A Coulomb centre in an anisotropic trap

(a) A particle in three dimensions has H = p₁² + p₂² + (1/4)p₃² − 1/r + 4x² + y²/16, with ħ = 1 and momenta p₁, p₂, p₃ along x, y, z. Enclose its lowest energy E₀.
(b) As in (a), with H = p₁² + p₂² + (4/9)p₃² − 1/r + 4x² + y²/16.

Bounds are rounded outwards (lower ones down, upper ones up). Gaps and percentages come from the rounded numbers as printed.

(a) Split the coefficient of pᵢ² as sᵢ² + tᵢ². Expanding Σ‖(sᵢ∂ᵢ + κxᵢ/r)ψ‖² ≥ 0 gives Σsᵢ²pᵢ² ≥ (κ/r)Σsᵢ(1 − xᵢ²/r²) − κ², and the last sum is at least that of the two smallest sᵢ, so κ can be set to cancel the Coulomb term. The rest of each kinetic term goes to the trap, as t²p² + w²x² ≥ tw.

All of the kinetic energy: s = (1, 1, 1/2) needs κ = 1/(1/2 + 1) = 2/3, so E₀ ≥ −4/9 > −0.45.

One share for all axes: s = (4/5, 4/5, 2/5) leaves t = (3/5, 3/5, 3/10), and needs κ = 1/(2/5 + 4/5) = 5/6, so E₀ ≥ −25/36 + 6/5 + 3/20 = 59/90 > 0.65.

A share for each axis: s = (3/5, 3/5, 1/2) leaves t = (4/5, 4/5, 0), and needs κ = 1/(1/2 + 3/5) = 10/11, so E₀ ≥ −100/121 + 8/5 + 1/5 = 589/605 > 0.97.

A radial state sees the averages over the axes, (3/4)(−∇² + V) with V = 65r²/36 − 4/(3r); call the bracket's lowest level ε. The state ψ = e^(−a²r²/2) has ⟨rⁿ⁺²⟩/⟨rⁿ⟩ = (n + 3)/(2a²) and ⟨r⟩ = 2/(√π·a), and kinetic energy 3a²/2. So ⟨−∇² + V⟩ = 3a²/2 + 65/(24a²) − 8a/(3√π), which has a minimum near a = 1.31, and a = 4/3 gives ε ≤ 8/3 + 195/128 − 32/(9√π) < 2.19. Hence, from the unrounded value, E₀ ≤ (3/4)ε ≤ 1609/512 − 8/(3√π) < 1.64.

So 0.97 ≤ E₀ ≤ 1.64, a gap of 41% of the kinetic energy (1.64). Numerically (uncertified) E₀ ≈ 1.260. On the same scale the lower bounds −0.45, 0.65 and 0.97 miss it by 104%, 37% and 18%, and the upper by 23%.

(b) All of the kinetic energy: s = (1, 1, 2/3) needs κ = 1/(2/3 + 1) = 3/5, so E₀ ≥ −9/25 = −0.36.

One share for all axes: s = (3/5, 3/5, 2/5) leaves t = (4/5, 4/5, 8/15), and needs κ = 1/(2/5 + 3/5) = 1, so E₀ ≥ −1 + 8/5 + 1/5 = 4/5 = 0.8.

A share for each axis: s = (3/5, 4/5, 2/3) leaves t = (4/5, 3/5, 0), and needs κ = 1/(3/5 + 2/3) = 15/19, so E₀ ≥ −225/361 + 8/5 + 3/20 = 1627/1444 > 1.12.

A radial state sees the averages over the axes, (22/27)(−∇² + V) with V = 585r²/352 − 27/(22r); call the bracket's lowest level ε. The state ψ = e^(−a²r²/2) has ⟨rⁿ⁺²⟩/⟨rⁿ⟩ = (n + 3)/(2a²) and ⟨r⟩ = 2/(√π·a), and kinetic energy 3a²/2. So ⟨−∇² + V⟩ = 3a²/2 + 1755/(704a²) − 27a/(11√π), which has a minimum near a = 1.27, and a = 5/4 gives ε ≤ 75/32 + 351/220 − 135/(44√π) < 2.21. Hence, from the unrounded value, E₀ ≤ (22/27)ε ≤ 2311/720 − 5/(2√π) < 1.80.

So 1.12 ≤ E₀ ≤ 1.80, a gap of 43% of the kinetic energy (1.59). Numerically (uncertified) E₀ ≈ 1.376. On the same scale the lower bounds −0.36, 0.80 and 1.12 miss it by 109%, 36% and 16%, and the upper by 27%.